Building the Kantorovich potential of four electrons on 13 sites of a square lattice

A finite lattice model has four electrons, at most one per site. The sites are A (2,0), B (3,0), C (0,1), D (1,1), E (2,1), F (3,1), G (1,2), H (2,2), J (3,2), K (4,2), L (2,3), M (3,3), P (4,3):

      A B
  C D E F
    G H J K
      L M P

The softened Coulomb pair energy 240/(r + 2) is rounded to w = 80, 70, 60, 57, 50, 48, 46, 43, 39, 37 at squared distances r² = 1, 2, 4, 5, 8, 9, 10, 13, 17, 20. The mean occupations are ρ = A 0.5, B 0.9, C 0.2, D 0.2, E 0.4, F 0.5, G 0.2, H 0.2, J 0.2, K 0.2, L 0.2, M 0.2, P 0.1. A plan is a mixture of configurations (lists of occupied sites) with these means, and V is the least mean repulsion of any plan. No quantum state with these occupations has less.

The pair energies are
   B  C  D  E  F  G  H  J  K  L  M  P
A 80 57 70 80 70 57 60 57 50 48 46 43
B    46 57 70 80 50 57 60 57 46 48 46
C       80 60 48 70 57 46 39 50 43 37
D          80 60 80 70 57 46 57 50 43
E             80 70 80 70 57 60 57 50
F                57 70 80 70 57 60 57
G                   80 60 48 70 57 46
H                      80 60 80 70 57
J                         80 70 80 70
K                            57 70 80
L                               80 60
M                                  80

Given any potential u on the sites, call a configuration's repulsion minus its sum of u its net energy. If c is the lowest of the 715 net energies, averaging gives V ≥ c + Σ u_i ρ_i. Start from the Hartree potential Σ_{j≠i} w_ij ρ_j, rounded: u = A 232, B 197, C 199, D 241, E 255, F 245, G 228, H 253, J 252, K 222, L 217, M 217, P 206. The lowest is ADHK, with c = 356 − 232 − 241 − 253 − 222 = −592, so V ≥ −592 + 904.2 = 312.2.

If every lowest configuration has at most k electrons in a set S, but ρ(S) > k, raising u on S by δ gains δ(ρ(S) − k), until a fuller configuration ties. Each step scans many sets for an S with a large gain. It lists the configurations that are lowest, then one that ties with them soonest and its present net energy.
1. S = ABEF has ρ = 2.3 but gets 1 from ADHK. ADFP has 2 there, at 343 − 232 − 241 − 245 − 206 = −581, so δ = 11. Now u = (243, 208, 199, 241, 266, 256, 228, 253, 252, 222, 217, 217, 206), c = −603, V ≥ 326.5.
2. S = B has ρ = 0.9 but gets none from ADFP, ADHK, AFGP. BDHP has 1 there, at 330 − 208 − 241 − 253 − 206 = −578, so δ = 25. Now u = (243, 233, 199, 241, 266, 256, 228, 253, 252, 222, 217, 217, 206), c = −603, V ≥ 349.
3. S = AB has ρ = 1.4 but gets 1 from ADFP, ADHK, AFGP, BDHP. ABGJ has 2 there, at 364 − 243 − 233 − 228 − 252 = −592, so δ = 11. Now u = (254, 244, 199, 241, 266, 256, 228, 253, 252, 222, 217, 217, 206), c = −614, V ≥ 353.4.
4. S = BF has ρ = 1.4 but gets at most 1 from ABGJ, ABHP, ADFP, ADHK, AFGP, BDHP. BDFP has 2 there, at 343 − 244 − 241 − 256 − 206 = −604, so δ = 10. Now u = (254, 254, 199, 241, 266, 266, 228, 253, 252, 222, 217, 217, 206), c = −624, V ≥ 357.4.
5. S = ABEF has ρ = 2.3 but gets at most 2 from ABGJ, ABHP, ADFP, AFGP, BDFP, BDHP. AEFP has 3 there, at 380 − 254 − 266 − 266 − 206 = −612, so δ = 12. Now u = (266, 266, 199, 241, 278, 278, 228, 253, 252, 222, 217, 217, 206), c = −648, V ≥ 361.
6. S = CK has ρ = 0.4 but gets none from ABGJ, ABHP, ADFP, AEFP, AFGP, BDFP. ABHK has 1 there, at 364 − 266 − 266 − 253 − 222 = −643, so δ = 5. Now u = (266, 266, 204, 241, 278, 278, 228, 253, 252, 227, 217, 217, 206), c = −648, V ≥ 363.
7. S = BEFGHLM has ρ = 2.6 but gets at most 2 from ABGJ, ABHK, ABHP, ADFP, AEFP, AFGP, BCEJ, BDFP. BDFM has 3 there, at 355 − 266 − 241 − 278 − 217 = −647, so δ = 1. Now u = (266, 267, 204, 241, 279, 279, 229, 254, 252, 227, 218, 218, 206), c = −650, V ≥ 363.6.
8. S = ABCF has ρ = 2.1 but gets at most 2 from ABGJ, ABHK, ABHP, AEFP, AFGP, BCEJ, BDFM, BDFP, BEFL, BEGK. ABFH has 3 there, at 417 − 266 − 267 − 279 − 254 = −649, so δ = 1. Now u = (267, 268, 205, 241, 279, 280, 229, 254, 252, 227, 218, 218, 206), c = −652, V ≥ 363.7.
9. S = ABCDEFGK has ρ = 3.1 but gets at most 3 from ABFH, ABFL, ABGJ, ABHK, ABHP, AEFP, AFGP, BCEJ, BDFM, BDFP, BEFL. AFGK has 4 there, at 352 − 267 − 280 − 229 − 227 = −651, so δ = 1. Now u = (268, 269, 206, 242, 280, 281, 230, 254, 252, 228, 218, 218, 206), c = −655, V ≥ 363.8.
10. S = ACDEGHLM has ρ = 2.1 but gets at most 2 from ABFH, ABFL, ABGJ, ABHK, AEFP, AFGK, AFGP, BCEJ, BDFM, BDFP, BEFL, BEGK. ABEM has 3 there, at 381 − 268 − 269 − 280 − 218 = −654, so δ = 1. Now u = (269, 269, 207, 243, 281, 281, 231, 255, 252, 228, 219, 219, 206), c = −657, V ≥ 363.9.

No set is short now, yet the lowest configurations still can't be mixed into ρ. Maximizing over all potentials at once, a linear program, gives u = (270, 269, 210, 246, 281, 279, 233, 256, 249, 226, 220, 218, 205), c = −657 and V ≥ 364.1. Its lowest configurations do yield a plan, which attains that bound:
probability | configuration | repulsion | sum of u
0.2 | ABFL | 80 + 70 + 48 + 80 + 46 + 57 = 381 | 1038
0.2 | BCEJ | 46 + 70 + 60 + 60 + 46 + 70 = 352 | 1009
0.2 | BEGK | 70 + 50 + 57 + 70 + 57 + 48 = 352 | 1009
0.1 | ABFH | 80 + 70 + 60 + 80 + 57 + 70 = 417 | 1074
0.1 | ABHP | 80 + 60 + 43 + 57 + 46 + 57 = 343 | 1000
0.1 | ADFM | 70 + 70 + 46 + 60 + 50 + 60 = 356 | 1013
0.1 | BDFM | 57 + 80 + 48 + 60 + 50 + 60 = 355 | 1012
Hence V = 0.2·381 + 0.2·352 + 0.2·352 + 0.1·417 + 0.1·343 + 0.1·356 + 0.1·355 = 364.1, which is 87.88 below the mean field, Σ_{i<j} w_ij ρ_i ρ_j = 451.98. Relative to that 87.88, the gap was 59% initially, 17% after step 2, 3.5% after step 5, 0.46% after step 8 and 0.23% after step 10.